Temple's bound for an electron and 7 charges in a centred trigonal prism

Centre 1 (charge 3) is at (0,0,0); centres 2–4 (charge −0.5) are at height z = 1.8, 2.4 from the z axis, at azimuths 0°, 120° and 240°; centres 5–7 (charge −0.5) are at height z = −1.8, 2.4 from the z axis, at azimuths 0°, 120° and 240°. They are held fixed. An electron in ℝ³, at distances r₁, …, r₇ from them, has H = −½Δ − 3/r₁ + 0.5/r₂ + … + 0.5/r₇ in atomic units. We enclose its ground energy E from a trial function's mean ⟨H⟩ and variance σ².

Bounds are rounded outwards (lower ones down, upper ones up), and gaps come from the printed numbers. Each basis's ⟨H⟩ and Eckart's numerator are rounded up, and ρ and Eckart's denominator down.

The point group D₃h makes the sites within {2–7} equivalent. The distances, which the sums use unrounded, are
site | to 1 | to 2 | to 3 | to 4 | to 5 | to 6 | to 7 | others' charge/distance, summed | ⟨H⟩ in its 1s orbital
1 | 0 | 3 | 3 | 3 | 3 | 3 | 3 | −1.00 | −3.50
2 | 3 | 0 | 4.16 | 4.16 | 3.6 | 5.50 | 5.50 | 0.439 | –

The ground state has no node, so the group leaves it unchanged, and all trial functions below are invariant too. If ρ is at most the next level of that symmetry, then ⟨(H−E)(H−ρ)⟩ ≥ 0, so E ≥ ⟨H⟩ − σ²/(ρ − ⟨H⟩) once ⟨H⟩ < ρ. Birman–Schwinger with N Sturmian shells on each of the 7 sites and a bounded tail certifies these floors under the first three such levels:
N | lowest | second | third | time
2 | −4.50 | −0.733 | −0.501 | 9 ms
4 | −4.46 | −0.322 | −0.200 | 20 ms
6 | −4.10 | −0.298 | −0.105 | 20 ms
8 | −3.87 | −0.293 | −0.0635 | 70 ms
12 | −3.67 | −0.272 | −0.0306 | 0.5 s
14 | −3.617 | −0.2599 | −0.02297 | 1.7 s
So take ρ = −0.26.

As a first trial function u, add up
e^(−0.6r₁²) + 10e^(−3r₁²) + 10e^(−20r₁²).
With T = −½Δ and V = T − H, normalized u has ⟨T⟩ = 4.81, ⟨V⟩ = 8.23, ‖Tu‖² = 79.0, 2⟨Tu,Vu⟩ = 185.9 and ⟨V²⟩ = 141.7. So ⟨H⟩ is in [−3.43, −3.42] and σ² = ‖Hu‖² − ⟨H⟩² ≈ 79.0 − 185.9 + 141.7 − 11.7, from unrounded integrals, is at most 23.1, which gives E ≥ −3.43 − 23.1/3.16 ≥ −10.8.

Now give each site Gaussians with exponents 0.15×2.5ʲ, j = 0–31 for s, 1–10 for p, 1–6 for d and 2–4 for f, and keep their combinations of that symmetry; the interval integrals take 5.4 s. Temple uses the Ritz vector, and Lehmann's bound is Temple's maximized over the basis, which grows in j or in angular momentum, whichever gives the smaller σ². The split is the percentage of σ² within 0.05 of a site, from 0.05 to 0.5, and beyond 0.5 (uncertified).
basis | size | ⟨H⟩ | σ² ≤ | split | Temple | Lehmann | its gap/(−E)
s, j≤3 | 8 | −2.927 | 18.3 | 40/53/7 | −9.79 | −4.40 | 42%
s, j≤6 | 14 | −3.480 | 16.8 | 88/12/<1 | −8.70 | −4.35 | 25%
s, j≤10 | 22 | −3.499 | 3.51 | 100/<1/<1 | −4.59 | −4.01 | 15%
s, j≤15 | 32 | −3.4999 | 0.370 | 100/<1/<1 | −3.615 | −3.600 | 2.9%
s, j≤20 | 42 | −3.4999 | 0.0381 | 99/<1/1 | −3.512 | −3.512 | 0.35%
s, j≤25 | 52 | −3.49999 | 0.00407 | 94/1/5 | −3.5013 | −3.5013 | 0.037%
s, j≤31 | 64 | −3.499991 | 0.000516 | 50/9/41 | −3.50016 | −3.50015 | 0.0045%
sp, j≤31 | 84 | −3.499992 | 0.000514 | 50/9/41 | −3.50016 | −3.50015 | 0.0045%
spd, j≤31 | 108 | −3.499993 | 0.000500 | 51/9/40 | −3.50015 | −3.50014 | 0.0042%
spdf, j≤31 | 123 | −3.499995 | 0.000473 | 53/9/38 | −3.50015 | −3.50014 | 0.0041%
In the last row Temple's bound is 0.000473/3.24 ≈ 0.00015 under ⟨H⟩, and beats the Sturmian floor −3.617.

Raising the top exponent from 139698 to 1.4×10⁷ divides σ² by 9.7 and lifts Temple's bound by 0.10, while the unrounded ⟨H⟩ moves by 1×10⁻⁷. A missing cusp costs variance in proportion to (charge × ψ)² at the site. The best ψ has |ψ| = 2.9 at {1} and |ψ| = 0.00027 at {2–7}, which, counting every site, predicts shares of 100% and <1%; within 0.05 of the sites, the row s, j≤15 has 100% and <1%. In the row s, j≤3, Lehmann's vector cuts Temple's error, measured from −3.499995, 7.0-fold although only 19% of it is the wanted state; 79% is the last row's second Ritz state, at −0.152.

Leaving out some of the 123 functions moves the two unrounded bounds as follows:
left out | ⟨H⟩ rises by | Lehmann falls by
j>10 | 9.3×10⁻⁵ | 0.50
exponents up to 0.375 | 0.00025 | 5.8×10⁻⁵
p | 3.0×10⁻⁷ | 4.3×10⁻⁷
d | 1.0×10⁻⁶ | 2.2×10⁻⁶
f | 2.0×10⁻⁶ | 2.7×10⁻⁶
those on {1} | 2.7 | 1.6
those on {2–7} | 2.3×10⁻⁶ | 4.8×10⁻⁶

With ρ = −0.733 from N = 2, Temple's last gap would be 0.00017 in place of 0.00015. Lehmann's method with two levels under ρ = −0.023 gives E ≥ −3.50013. Its floor for the second level of this symmetry, with the second Ritz value, puts that level in [−0.1602, −0.1520], which is [3.3397, 3.3482] above E. By Eckart's inequality, at most (⟨H⟩ − E)/(ρ − E) ≤ 0.00014/3.24 ≤ 4.4×10⁻⁵ of the last Ritz vector's squared norm lies outside the true state. Altogether −3.50013 ≤ E ≤ −3.499995.